Bounds on LiHe₂H⁶⁺ (75° rhombus, R = 1.25 bohr) carried over from other molecules

Two electrons move in the continuum around fixed nuclei: Li, He(1), H and He(2) go round a rhombus of side R, whose angle at Li is 75°, where R = 1.25. In atomic units Ĥ = h₁ + h₂ + 1/r₁₂, with h = −∇²/2 − 3/r_Li − 2/r_He(1) − 1/r_H − 2/r_He(2). Energies omit the nuclear repulsion, 2·2/1.25 + 2·6/1.25 + 4/1.522 + 3/1.983 ≈ 16.941. The point group is C2v, with Li at (0, 0, 0.74), He(1) at (0, 0.76, −0.25), H at (0, 0, −1.24) and He(2) at (0, −0.76, −0.25). How well do certified results for other charges and sizes bound the energy E of its lowest singlet and triplet, with no new integral?

Bounds are rounded outwards (lower ones down, upper ones up), with L/κ and its weighted sum rounded down and the cost of missing charge up. Percentages come from the printed numbers.

Let another molecule have the certified lower bound L, and fit on some of these centres when enlarged κ times. Scaling gives κT − ΣZ/r + 1/r₁₂ ≥ L/κ with its charges Z, where T is the kinetic energy. Averaging over equivalent placings shares those charges out. From a library of solved molecules of comparable charge and size, a linear program picks some, with weights w that use no more repulsion than Ĥ has (Σw ≤ 1), and leave a share t = 1 − Σwκ ≥ 0 of T. If charges totalling z are missing once w is rounded down, they and tT are bounded like a hydrogenic atom, which costs z²/t for singlets and 5z²/(8t) for triplets. Then E is at least Σ wL/κ less that cost. Each row names a molecule, its charges and the centres that it is put on, and κ is the first two centres' distance here over that in the molecule (rounded up if irrational). The linear program is run with molecules of up to two, three and then four centres, and a run is left out if it closes under a tenth of the remaining gap to the direct upper bound below.

singlets of diatomics | L | κ | Z at Li | Z at He(1) | Z at H | L/κ | w
Li₂⁴⁺ (3, 3) on Li, He(1) | −11.539 | 1.25/2 = 0.625 | 3 | 1.5 | 0 | −18.463 | 0.144
Li₂⁴⁺ (3, 3) on He(1), He(2) | −11.539 | 1.521904/2 ≈ 0.76096 | 0 | 3 | 0 | −15.164 | 0.333
B₂⁸⁺ (5, 5) on Li, He(1) | −34.558 | 1.25/1 = 1.25 | 5 | 2.5 | 0 | −27.647 | 0.313
C₂¹⁰⁺ (6, 6) on Li, H | −44.857 | 1.983383/1.25 ≈ 1.58671 | 6 | 0 | 6 | −28.271 | 0.166
weighted sum |  | 0.99804354 | 2.993 | 1.9975 | 0.996 | −21.0548 | 0.956

With z = 0.007 + 2·0.0025 + 0.004 and t = 0.00195646, E ≥ −21.0548 − 0.1309 = −21.1857.

singlets of up to four centres | L | κ | Z at Li | Z at He(1) | Z at H | L/κ | w
Li₂⁴⁺ (3, 3) on Li, He(1) | −11.539 | 1.25/2 = 0.625 | 3 | 1.5 | 0 | −18.463 | 8/53
B₂⁸⁺ (5, 5) on Li, He(1) | −34.558 | 1.25/1 = 1.25 | 5 | 2.5 | 0 | −27.647 | 14/53
He₃H⁵⁺ (2, 2, 1, 2) on Li, He(1), H, He(2) | −11.895 | 1.25/1.25 = 1 | 2 | 2 | 1 | −11.895 | 6/53
He₄⁶⁺ (2, 2, 2, 2) on Li, He(1), H, He(2) | −13.685 | 1.25/1.25 = 1 | 2 | 2 | 2 | −13.685 | 22/53
LiH₃⁴⁺ (3, 1, 1, 1) on Li, He(1), H, He(2) | −10.872 | 1.25/1.5 = 5/6 | 3 | 1 | 1 | −13.047 | 3/53
weighted sum |  | 1 | 3 | 2 | 1 | −17.8556 | 1

No charge is missing, so E ≥ −17.8556. From above, the library's best singlet trial function for this shape, that of LiHeH₂⁵⁺ (3, 1, 2, 1) on Li, He(1), H, He(2), with κ = 1, has T ≤ 6.663, 1/r₁₂ ≤ 1.375 and Σ1/r ≥ 4.899 at Li, 1.803 at He(1)/He(2) and 1.257 at H, so E ≤ 6.663 + (1.375 − 3·4.899 − 4·1.803 − 1.257) ≤ −15.128.

triplets of diatomics | L | κ | Z at Li | Z at He(1) | Z at H | L/κ | w
Li₂⁴⁺ (3, 3) on He(1), He(2) | −11.508 | 1.521904/2 ≈ 0.76096 | 0 | 3 | 0 | −15.124 | 0.397
BeLi⁵⁺ (4, 3) on Li, He(1) | −17.246 | 1.25/1.25 = 1 | 4 | 1.5 | 0 | −17.246 | 0.018
BeLi⁵⁺ (4, 3) on Li, H | −14.909 | 1.983383/2.5 ≈ 0.79336 | 4 | 0 | 3 | −18.793 | 0.179
B₂⁸⁺ (5, 5) on Li, He(1) | −34.001 | 1.25/1 = 1.25 | 5 | 2.5 | 0 | −27.201 | 0.312
NB¹⁰⁺ (7, 5) on Li, H | −45.865 | 1.983383/1.25 ≈ 1.58671 | 7 | 0 | 5 | −28.906 | 0.092
weighted sum |  | 0.99808988 | 2.992 | 1.998 | 0.997 | −20.8247 | 0.998

With z = 0.008 + 2·0.002 + 0.003 and t = 0.00191012, E ≥ −20.8247 − 0.0737 = −20.8984.

triplets of up to three centres | L | κ | Z at Li | Z at He(1) | Z at H | L/κ | w
He₃⁴⁺ (2, 2, 2) on He(1), Li, He(2) | −9.375 | 1.25/1.25 = 1 | 2 | 2 | 0 | −9.375 | 0.42
Li₂⁴⁺ (3, 3) on Li, He(1) | −11.508 | 1.25/2 = 0.625 | 3 | 1.5 | 0 | −18.413 | 0.105
Be₂⁶⁺ (4, 4) on Li, He(1) | −20.686 | 1.25/1.5 = 5/6 | 4 | 2 | 0 | −24.824 | 0.21
C₂¹⁰⁺ (6, 6) on He(1), He(2) | −44.837 | 1.521904/1.25 ≈ 1.21753 | 0 | 6 | 0 | −36.827 | 0.096
C₂¹⁰⁺ (6, 6) on Li, H | −43.352 | 1.983383/1.5 ≈ 1.32226 | 6 | 0 | 6 | −32.787 | 0.166
weighted sum |  | 0.99700304 | 2.991 | 1.9935 | 0.996 | −20.0620 | 0.997

With z = 0.009 + 2·0.0065 + 0.004 and t = 0.00299696, E ≥ −20.0620 − 0.1410 = −20.2030.

triplets of up to four centres | L | κ | Z at Li | Z at He(1) | Z at H | L/κ | w
CBe⁸⁺ (6, 4) on Li, He(1) | −33.279 | 1.25/1.25 = 1 | 6 | 2 | 0 | −33.279 | 0.25
He₃H⁵⁺ (2, 2, 1, 2) on Li, He(1), H, He(2) | −10.837 | 1.25/1.25 = 1 | 2 | 2 | 1 | −10.837 | 0.5
He₄⁶⁺ (2, 2, 2, 2) on Li, He(1), H, He(2) | −12.601 | 1.25/1.25 = 1 | 2 | 2 | 2 | −12.601 | 0.25
weighted sum |  | 1 | 3 | 2 | 1 | −16.8885 | 1

No charge is missing, so E ≥ −16.8885. From above, the library's best triplet trial function for this shape, that of LiH₃⁴⁺ (3, 1, 1, 1) on Li, He(1), H, He(2), with κ = 5/6, has T ≤ 5.859, 1/r₁₂ ≤ 0.614 and Σ1/r ≥ 3.698 at Li, 1.644 at He(1)/He(2) and 1.371 at H, so E ≤ 5.859/(5/6)² + (0.614 − 3·3.698 − 4·1.644 − 1.371)/(5/6) ≤ −13.675.

Solving this system directly shows the losses. In brackets is each bound's distance from the direct upper bound, relative to the ionization energy (the ion's ground energy, from a separate trial function, less this level's upper bound: −8.418 + 15.356 = 6.938 for ¹A₁, −8.418 + 14.028 = 5.610 for ³A₁):

spin | direct enclosure | direct, without electron repulsion | carried lower bounds | carried upper bound
singlet | [−15.3567572, −15.3566783] | −16.842 (21%) | −21.1857 (84%), −17.8556 (36%) | −15.128 (3.3%)
triplet | [−14.0290640, −14.0289744] | −14.826 (14%) | −20.8984 (122%), −20.2030 (110%), −16.8885 (51%) | −13.675 (6.3%)